Building Bazley's bound for ¹Σ⁺, ³Σ⁺ and ³Π in CH⁵⁺ at R = 2 bohr

Two electrons move in the continuum around fixed nuclei: C and H are a distance R apart, where R = 2. In atomic units Ĥ = h₁ + h₂ + 1/r₁₂, with h = −∇²/2 − 6/r_C − 1/r_H. Energies omit the nuclear repulsion, 6/2 = 3. The point group is C∞v, of whose rotations about the z axis only multiples of 45° are used to sort the states. In each of the sectors ¹Σ⁺ (totally symmetric), ³Σ⁺ and ³Π (transforming like x), the levels are E₀ ≤ E₁ ≤ …, with each multiplet counted once. Which configurations carry the lower bound on E₀?

Bounds are rounded outwards (lower ones down, upper ones up). Gaps and percentages come from the printed numbers.

The states of h below −1.24 are counted by the eigenvalues above 1 of its Birman–Schwinger kernel. Expanding that in 1300 Sturmians, with a bound on the rest, shows that eigenvalue number 31 is at most 0.939, so there are only 30: 10×σ + 6×π + 3×δ + φ. Gaussian orbitals |i⟩ approximate those, and 5×σ + 3×π + δ more, marked °, allow for correlation. Bounds on their residuals prove h ≥ Σ eᵢ|i⟩⟨i| − 1.24(1 − P), where P projects on all 43. These are the main ones used below, with their radius about the centre of charge, their mean inverse distance from each kind of centre (which shows where they sit) and their e:

orbital | √⟨r²⟩ | ⟨1/r_C⟩ | ⟨1/r_H⟩ | e
1σ | 0.406 | 6.00 | 0.50 | −18.501
2σ | 0.896 | 1.46 | 0.69 | −5.165
1π | 0.945 | 1.50 | 0.49 | −4.983
3σ | 1.17 | 1.51 | 0.40 | −4.896
4σ | 1.8 | 0.70 | 1.33 | −3.088
2π | 1.8 | 0.69 | 0.60 | −2.563
5σ | 2.0 | 0.68 | 0.45 | −2.429
3π | 2.2 | 0.69 | 0.34 | −2.338
6σ | 2.4 | 0.69 | 0.29 | −2.284
8σ | 3.2 | 0.40 | 0.55 | −1.616
5π | 3.4 | 0.40 | 0.36 | −1.464
6π | 3.8 | 0.39 | 0.24 | −1.361
10σ | 4.1 | 0.39 | 0.21 | −1.330
11σ° | 1.9 | 1.30 | 0.63 | −0.562
7π° | 2.0 | 1.22 | 0.43 | −0.312
12σ° | 2.0 | 1.50 | 0.39 | −0.071
9π° | 0.59 | 4.47 | 0.49 | 10.840
15σ° | 0.54 | 10.52 | 0.49 | 16.083

Without repulsion a configuration has its bare energy, the sum of its e. A state with an electron outside P is only known to lie above −18.501 − 1.24 = −19.741, a ceiling on every bound from these orbitals. Bazley's projection restores part of the repulsion: by Cauchy–Schwarz, 1/r₁₂ is at least the operator that is (Q r₁₂ Q)⁻¹ on a set Q of configurations and 0 elsewhere, so that replacement lowers every level. A bound is set either by an eigenvalue of the matrix inside Q or by something left outside. Q starts from the lowest configuration. Each later step adds the lowest one outside if that holds the bound down, and otherwise the one that gains most at that step. The first few give a certificate: with their bare energies D on a diagonal and a rounded matrix M ≥ Q r₁₂ Q, completing squares in D + M⁻¹ − x leaves as many negative ones as there are eigenvalues below x. That is done with the exact M⁻¹ and shown rounded, without terms under 0.0005, and rounding M and x can leave it a little below the table's row for the same configurations. The conclusions use each table's last row, and not these short certificates.

¹Σ⁺ has 15·16/2 (σ⊗σ) + 9·10/2 (π⊗π) + 4·5/2 (δ⊗δ) + 1·2/2 (φ⊗φ) = 176 configurations. From above, 64 correlated Gaussians give −33.4065, which leaves 3.5955 to recover from bare (1σ)².

added to Q | its bare energy | bound set by | E₀ ≥ | recovered
(1σ)² | −18.501 − 18.501 = −37.002 | Q's matrix | −34.260 | 76.3%
1σ 15σ° | −18.501 + 16.083 = −2.418 | Q's matrix | −34.186 | 78.3%
1σ 3σ | −18.501 − 4.896 = −23.397 | Q's matrix | −34.122 | 80.1%
1σ 12σ° | −18.501 − 0.071 = −18.572 | Q's matrix | −34.079 | 81.3%
1σ 2σ | −18.501 − 5.165 = −23.666 | Q's matrix | −34.039 | 82.4%
1σ 6σ | −18.501 − 2.284 = −20.785 | Q's matrix | −34.008 | 83.3%
1σ 10σ | −18.501 − 1.330 = −19.831 | Q's matrix | −33.975 | 84.2%
all 176 |  | Q's matrix | −33.635 | 93.6%

For the first three, with x = −34.126:

rows of M | rows of M⁻¹, to four decimals | diagonal of D + M⁻¹ − x
0.365  −0.064  −0.081 | 2.8906  0.5079  0.2783 | 0.0146
−0.064  0.396  −0.058 | 0.5079  2.6374  0.2050 | 34.3454
−0.081  −0.058  0.947 | 0.2783  0.2050  1.0923 | 11.8213

The quadratic form is about 34.345(v₂ + 0.015v₁ + 0.006v₃)² + 11.820(v₃ + 0.023v₁)² + 0.0006v₁². Outside Q nothing is below 1σ 2σ at −23.666, so E₀ ≥ −34.126, against the table's −34.122.

³Σ⁺ has 15·14/2 (σ⊗σ) + 9·8/2 (π⊗π) + 4·3/2 (δ⊗δ) = 147 configurations. From above, 256 correlated Gaussians give −22.5340, which leaves 1.1320 to recover from bare 1σ 2σ.

added to Q | its bare energy | bound set by | E₀ ≥ | recovered
1σ 2σ | −18.501 − 5.165 = −23.666 | 1σ 3σ | −23.397 | 23.8%
1σ 3σ | −18.501 − 4.896 = −23.397 | Q's matrix | −22.665 | 88.4%
1σ 4σ | −18.501 − 3.088 = −21.589 | Q's matrix | −22.642 | 90.5%
1σ 5σ | −18.501 − 2.429 = −20.930 | Q's matrix | −22.629 | 91.6%
1σ 11σ° | −18.501 − 0.562 = −19.063 | Q's matrix | −22.617 | 92.7%
1σ 8σ | −18.501 − 1.616 = −20.117 | Q's matrix | −22.608 | 93.5%
1σ 12σ° | −18.501 − 0.071 = −18.572 | Q's matrix | −22.601 | 94.1%
all 147 |  | Q's matrix | −22.542 | 99.3%

For the first three, with x = −22.644:

rows of M | rows of M⁻¹, to four decimals | diagonal of D + M⁻¹ − x
0.987  −0.070  −0.263 | 1.0581  0.0800  0.1471 | 0.0361
−0.070  0.975  −0.027 | 0.0800  1.0321  0.0257 | 0.2791
−0.263  −0.027  1.906 | 0.1471  0.0257  0.5453 | 1.6003

The quadratic form is about 1.600(v₃ + 0.092v₁ + 0.016v₂)² + 0.279(v₂ + 0.279v₁)² + 0.0009v₁². Outside Q nothing is below 1σ 5σ at −20.930, so E₀ ≥ −22.644, against the table's −22.642.

³Π has 15·9 (σ⊗π) + 9·4 (π⊗δ) + 4·1 (δ⊗φ) = 175 configurations. From above, 128 correlated Gaussians give −22.1988, which leaves 1.2852 to recover from bare 1σ 1π.

added to Q | its bare energy | bound set by | E₀ ≥ | recovered
1σ 1π | −18.501 − 4.983 = −23.484 | Q's matrix | −22.365 | 87.1%
1σ 3π | −18.501 − 2.338 = −20.839 | Q's matrix | −22.340 | 89.0%
1σ 7π° | −18.501 − 0.312 = −18.813 | Q's matrix | −22.321 | 90.5%
1σ 6π | −18.501 − 1.361 = −19.862 | Q's matrix | −22.307 | 91.6%
1σ 2π | −18.501 − 2.563 = −21.064 | Q's matrix | −22.293 | 92.7%
1σ 5π | −18.501 − 1.464 = −19.965 | Q's matrix | −22.283 | 93.4%
1σ 9π° | −18.501 + 10.840 = −7.661 | Q's matrix | −22.273 | 94.2%
all 175 |  | Q's matrix | −22.211 | 99.1%

For the first three, with x = −22.322:

rows of M | rows of M⁻¹, to four decimals | diagonal of D + M⁻¹ − x
0.894  −0.229  −0.137 | 1.1783  0.1564  0.1285 | 0.0163
−0.229  1.948  −0.271 | 0.1564  0.5466  0.1069 | 2.0296
−0.137  −0.271  1.586 | 0.1285  0.1069  0.6599 | 4.1689

The quadratic form is about 4.169(v₃ + 0.031v₁ + 0.026v₂)² + 2.027(v₂ + 0.076v₁)² + 0.0008v₁². Outside Q nothing is below 1σ 2π at −21.064, so E₀ ≥ −22.322, against the table's −22.321.

Taking out of the full Q every configuration with an orbital of one symmetry lowers the bounds by:

orbitals | ¹Σ⁺ | ³Σ⁺ | ³Π
σ | 3.367 (to bare (1σ)²) | 1.124 (to bare 1σ 2σ) | 1.273 (to bare 1σ 1π)
π | 0.119 | 0.014 | 1.273 (to bare 1σ 1π)
δ | 0.002 | under 0.001 | 0.014
φ | under 0.001 | unused | under 0.001

The full bounds took 8.8 s. In the vector that attains each (uncertified), the slack comes from the projected repulsion and from replacing h by e. Those two parts reach from the unrounded bound up to that vector's own true energy, and so need not add up to the gap to the Gaussians' upper bound. That gap is also given relative to the ionization energy (the ion's ground energy, from a separate trial function, less this level's upper bound: −18.500 + 33.406 = 14.906 for ¹Σ⁺, −18.500 + 22.534 = 4.034 for ³Σ⁺, −18.500 + 22.198 = 3.698 for ³Π).

sector | leading weights | true − projected repulsion | ⟨h₁ + h₂⟩ − bare | gap
¹Σ⁺ | (1σ)² 0.994, 1σ 3σ 0.0016, 1σ 2σ 0.0011 | 3.5016 − 3.2669 = 0.2347 | 0.0073 | 0.2285 (1.5%)
³Σ⁺ | 1σ 2σ 0.898, 1σ 3σ 0.077, 1σ 4σ 0.014 | 1.0460 − 1.0407 = 0.0053 | 0.0095 | 0.0080 (0.20%)
³Π | 1σ 1π 0.976, 1σ 3π 0.011, 1σ 2π 0.0068 | 1.2082 − 1.1994 = 0.0088 | 0.0082 | 0.0122 (0.33%)